Relaxation rate of a birth–death process with pairwise autocatalysis

A count n = 0, 1, 2, … rises by one at rate b(n) = 6 + 2n(n − 1) (inflow + pairwise autocatalysis) and falls by one at rate d(n) = 0.2n(n − 1)(n − 2) + min(n, 1) (three-body loss + service). Bound the generator's gap Δ, with no cut-off on n.

Bounds are rounded outwards (lower ones down, upper ones up), and the constant B in Hardy's inequality is rounded up. Percentages come from the printed bounds.

For any observable f, the differences f(n+1) − f(n) decay under a tridiagonal matrix whose row n is −d(n), a(n) = b(n) + d(n+1), −b(n+1). Constants drop out, so its lowest level is Δ. A positive trial vector with successive ratios v(n) gives Chen's Barta-type bound Δ ≥ inf κ(n), κ = a(n) − d(n)/v(n−1) − b(n+1)v(n).
With v = 1, κ = 0.6n² − 4.6n for n ≥ 1, and runs 1, −4, −6.8, −8.4, −8.8, −8, −6, …. Its least value is at n = 4, and gives no bound.

From π(n+1)/π(n) = b(n)/d(n+1), the equilibrium π runs 0.000025, 0.00015, 0.00089, 0.0040, 0.0125, 0.0288, 0.0530, 0.0814, 0.1074, 0.1245, 0.1288, 0.1204, 0.1027, 0.0805, 0.0585, 0.0396, 0.0250, 0.0149, 0.0084, 0.0044, 0.0022, …, with median 10. Hardy's inequality gives Δ ≥ 1/(4B), where B is the largest product of a tail's probability and the resistance Σ1/(πb) between it and the median. From the unrounded π, the largest on each side are 0.000172 × 1260 for n ≤ 1 and 0.235 × 0.115 for n ≥ 13. So Δ ≥ 1/(4 × 0.217) ≥ 1.15.

To force κ ≥ x, take p(n) = b(n+1)v(n) from the pivots p(n) = a(n) − x − b(n)d(n)/p(n−1):
n | b | d | a | p at x = 3.52, rounded down | at 3.53, up
0 | 6 | 0 | 7 | 3.48 | 3.47
1 | 6 | 1 | 7 | 1.755 | 1.741
2 | 10 | 1 | 12.2 | 2.981 | 2.927
3 | 18 | 2.2 | 23.8 | 6.995 | 6.741
4 | 30 | 5.8 | 43 | 14.6 | 13.66
5 | 46 | 13 | 71 | 26.52 | 23.7
6 | 66 | 25 | 109 | 43.26 | 35.85
7 | 90 | 43 | 158.2 | 65.22 | 46.73
8 | 118 | 68.2 | 219.8 | 92.88 | 44.06
9 | 150 | 101.8 | 295 | 127 | −55.1
10 | 186 | 145 | 385 | 169.1 | –
11 | 226 | 199 | 491 | 221.5 | –
12 | 270 | 265 | 614.2 | 287.6 | –
13 | 318 | 344.2 | 755.8 | 371.6 | –
14 | 370 | 437.8 | 917 | – | –
As p(13) ≥ b(14), continue with v = 1. Then κ(14 + j) − 3.52 ≥ 0.6j² + 12.2j + 49.68 ≥ 0, so Δ ≥ 3.52. The pivot −55.1 shows that a finite block has a level at or below 3.53, so Δ ≤ 3.53.

The same two tests, with x optimized:
pivots kept | tail v | Δ ≥ | Δ ≤ | width over the best upper bound | seconds
3 | 1 | none | 3.88 | – | 0.04
6 | 1 | none | 3.564 | – | 0.04
9 | 1 | none | 3.5324 | – | 0.04
11 | 1 | 3.432 | 3.5268 | 2.7% | 0.05
14 | 1 | 3.5208 | 3.5237 | 0.082% | 0.05
17 | 1 | 3.52253 | 3.52285 | 0.0091% | 0.04
20 | 1 | 3.52265 | 3.52269 | 0.0011% | 0.05

So 3.52265 ≤ Δ ≤ 3.52269, a width of 0.0011% of the upper bound. Hardy reaches 33% of that bound. The test function n has ⟨b⟩/Var n ≈ 219/9.65, about 6.44 times that bound (uncertified).